Five protons and seven neutrons in the 0f7/2 shell with pairing and a quadrupole force: bounds on the lowest I = 3, T = 1 level

Five protons and seven neutrons occupy one j = 7/2 orbit, a finite basis of 16 states, as in the simplest model of ⁵²Mn on a ⁴⁰Ca core. In MeV,
H = −2 n₀ − 0.81 n₁ − 0.47 n₂ − 0.05 n₃ + 0.33 n₄ + 0.52 n₅ + 0.33 n₆ − 0.47 n₇,
where n_J counts the pairs of angular momentum J = 0, …, 7 (isospin 1 for even J, 0 for odd). The pair energies are those of a quadrupole–quadrupole attraction, rounded, with a further 1 MeV of attraction for J = 0. Bound E, the lowest of the five levels with total spin I = 3 and isospin T = 1.

Bounds are rounded outwards (lower ones down, upper ones up), and the certificate's collected terms down. Gaps and percentages come from the printed numbers.

⟨H⟩ depends only on the mean n_J ≥ 0, so minimizing it under any conditions that every state obeys bounds E from below. There are 12·11/2 = 66 pairs, so E ≥ 66·(−2) = −132. Written as a sum over pairs, T² fixes Y = n₀ + n₂ + n₄ + n₆ at T(T + 1)/2 + 3·12·10/8 = 46. Likewise I² fixes X = 2 n₁ + 6 n₂ + 12 n₃ + 20 n₄ + 30 n₅ + 42 n₆ + 56 n₇ at I(I + 1) + 12·10·j(j + 1) = 12 + 1890 = 1902. These sum rules give −58.02, at n₀ = 575/21, n₆ = 391/21 and n₇ = 20.

The square of the rank-k multipole operator (k = 2, …, 7) can't be negative. Recoupled into pairs, it is G_k = 12 + 2 Σ R_k(J) n_J ≥ 0, with R_k(J) = −8(−1)^J{7/2 7/2 J; 7/2 7/2 k} (a 6j symbol). The isovector one (k ≥ 1) is G′_k = 36 + 2 (Σ_(J even) − 3 Σ_(J odd)) R_k(J) n_J ≥ 0. The four holes form pairs too. In a channel of w = 2J + 1 (singlet) or 3(2J + 1) (triplet) states, reordering the operators counts h_J = n_J + w(1 − 2·12/16) ≥ 0 of them, so n₀ ≥ 3/2, n₁ ≥ 3/2, n₂ ≥ 15/2, n₃ ≥ 7/2, n₄ ≥ 27/2, n₅ ≥ 11/2, n₆ ≥ 39/2 and n₇ ≥ 15/2. The SO(5) quasi-spin Casimir gives n₀ = [(12 − v)(10 − v)/4 + t(t + 1) − 2]/8 at seniority v and reduced isospin t. State counting allows (v, t) = (2, 0) and (4, 1), with n₀ = 9/4 and 3/2, so n₀ ≤ 9/4.

Of these 22 inequalities the minimum violates 14. Each step imposes the violated one that raises the bound most. Only the closest runners-up are named, and bounds come from the unrounded minima.
1. Imposing n₀ ≤ 9/4 gives E ≥ −22.92, at n₀ = 9/4, n₂ ≈ 29.32, n₆ ≈ 14.43 and n₇ = 20. In its place, G₇ (which was −43) would give −30.41, G₃ (which was −53) would give −30.98 and G′₃ (which was −63) would give −31.01.
2. Imposing n₅ ≥ 11/2 gives E ≥ −14.30, at n₀ = 9/4, n₂ ≈ 25.35, n₅ = 11/2, n₆ ≈ 18.40 and n₇ = 29/2. In its place, n₄ ≥ 27/2 would give −16.32, G′₁ (which was −100) would give −16.67 and G₇ (which was −20) would give −17.11.
3. Imposing n₄ ≥ 27/2 gives E ≥ −7.70, at n₀ = 9/4, n₂ ≈ 17.10, n₄ = 27/2, n₅ = 11/2, n₆ = 947/72 and n₇ = 29/2. In its place, n₃ ≥ 7/2 would give −9.41.
4. Imposing n₃ ≥ 7/2 gives E ≥ −2.81, at n₀ = 9/4, n₂ = 923/72, n₃ = 7/2, n₄ = 27/2, n₅ = 11/2, n₆ ≈ 17.43 and n₇ = 11. In its place, G′₁ (which was −63) would give −3.73.
5. G′₁ = 36 − (126 n₀ − 354 n₁ + 102 n₂ − 234 n₃ + 46 n₄ − 18 n₅ − 42 n₆ + 294 n₇)/63 is −24.3 there. Imposing G′₁ ≥ 0 gives E ≥ −1.29, at n₀ = 9/4, n₁ ≈ 1.769, n₂ = 61/6, n₃ = 7/2, n₄ = 27/2, n₅ = 11/2, n₆ = 241/12 and n₇ ≈ 9.231. In its place, G₇ (which was −4.8) would give −1.41.
Now all 22 hold. For a certificate, subtract the conditions with rounded multipliers, collect terms, and give all 66 pairs the lowest coefficient:
H ≥ H − 1.3967 (9/4 − n₀) − 1.1537 h₅ − 0.48889 h₄ − 0.69704 h₃ − 0.062708 G′₁ − 0.72093 (Y − 46) − 0.018241 (X − 1902)
≥ 77.8421 − 1.1989 n₀ − 1.1989 n₁ − 1.1989 n₂ − 1.1989 n₃ − 1.1989 n₄ − 1.1989 n₅ − 1.1989 n₆ − 1.1989 n₇
≥ 77.8421 − 66·1.1989 ≥ −1.29.
Leaving out one group at a time, the linear program falls to −4.12 without the hole pairs, to −2.55 without seniority and to −1.41 without the G′_k, and can spare the even-rank G_k or the odd-rank G_k.

Trial states in this sector bound E from above. One of greatest G₂, with n_J ≈ 1.87, 1.91, 9.24, 3.95, 14.33, 5.65, 20.56, 8.49, gives E ≤ 0.65. The best I = 3, T = 1 vector in 33 determinants (20 ms), with n_J ≈ 2.02, 1.90, 8.88, 4.08, 14.49, 5.58, 20.61, 8.45, gives E ≤ 0.57. The best vector's excess of 1.86 MeV over −1.29 comes from the certificate's terms (multiplier times value in the unrounded state), led by 0.062708·8.72 for G′₁ (29%), 0.48889·0.993 for h₄ (26%), 0.69704·0.577 for h₃ (22%), 1.3967·0.233 for (9/4 − n₀) (17%) and 1.1537·0.0788 for h₅ (5%). The other 1% is rounding.

For O of the form a†a†a† (T1) or a†a†a (T2), the three-body terms of O†O + OO† ≥ 0 cancel, which leaves 37 matrix conditions on the n_J, of size ≤ 8. Step 5 violates five, above all T2 at rank 7/2 and isospin 1/2. That one implies −91 n₀ + 236 n₁ − 59 n₂ + 122 n₃ − 9 n₄ + 14 n₅ + 26 n₆ − 61 n₇ ≥ 0, where step 5 has −46, and this cut alone gives −1.19. With all 37, a minimum (uncertified) has n_J ≈ 2.25, 1.98, 9.84, 3.50, 13.50, 5.50, 20.41, 9.02.
conditions | E ≥ | gap | time
sum rules | −58.02 | 3036% | <1 ms
linear program | −1.29 | 96% | 2 ms
+ T1 | −1.29 | 96% | 10 ms
+ T2 | −1.10 | 87% | 30 ms
Gaps to the upper bound are shares of the 1.93 MeV of binding below 2.50, the mean energy of all T = 1 states. So −1.10 ≤ E ≤ 0.57 MeV, with the lower bound from the T2 row, whose own certificate isn't printed.

Adding ⟨H⟩ ≤ 0.57 and extremizing each n_J encloses its mean in the true lowest state.
J | linear program | + T1, T2
0 | 1.50 to 2.25 | 1.50 to 2.25
1 | 1.50 to 3.06 | 1.50 to 2.78
2 | 7.50 to 11.05 | 7.84 to 10.75
3 | 3.50 to 5.00 | 3.50 to 4.96
4 | 13.50 to 16.56 | 13.50 to 16.25
5 | 5.50 to 6.83 | 5.50 to 6.71
6 | 19.50 to 22.01 | 19.50 to 21.62
7 | 7.75 to 9.24 | 7.90 to 9.06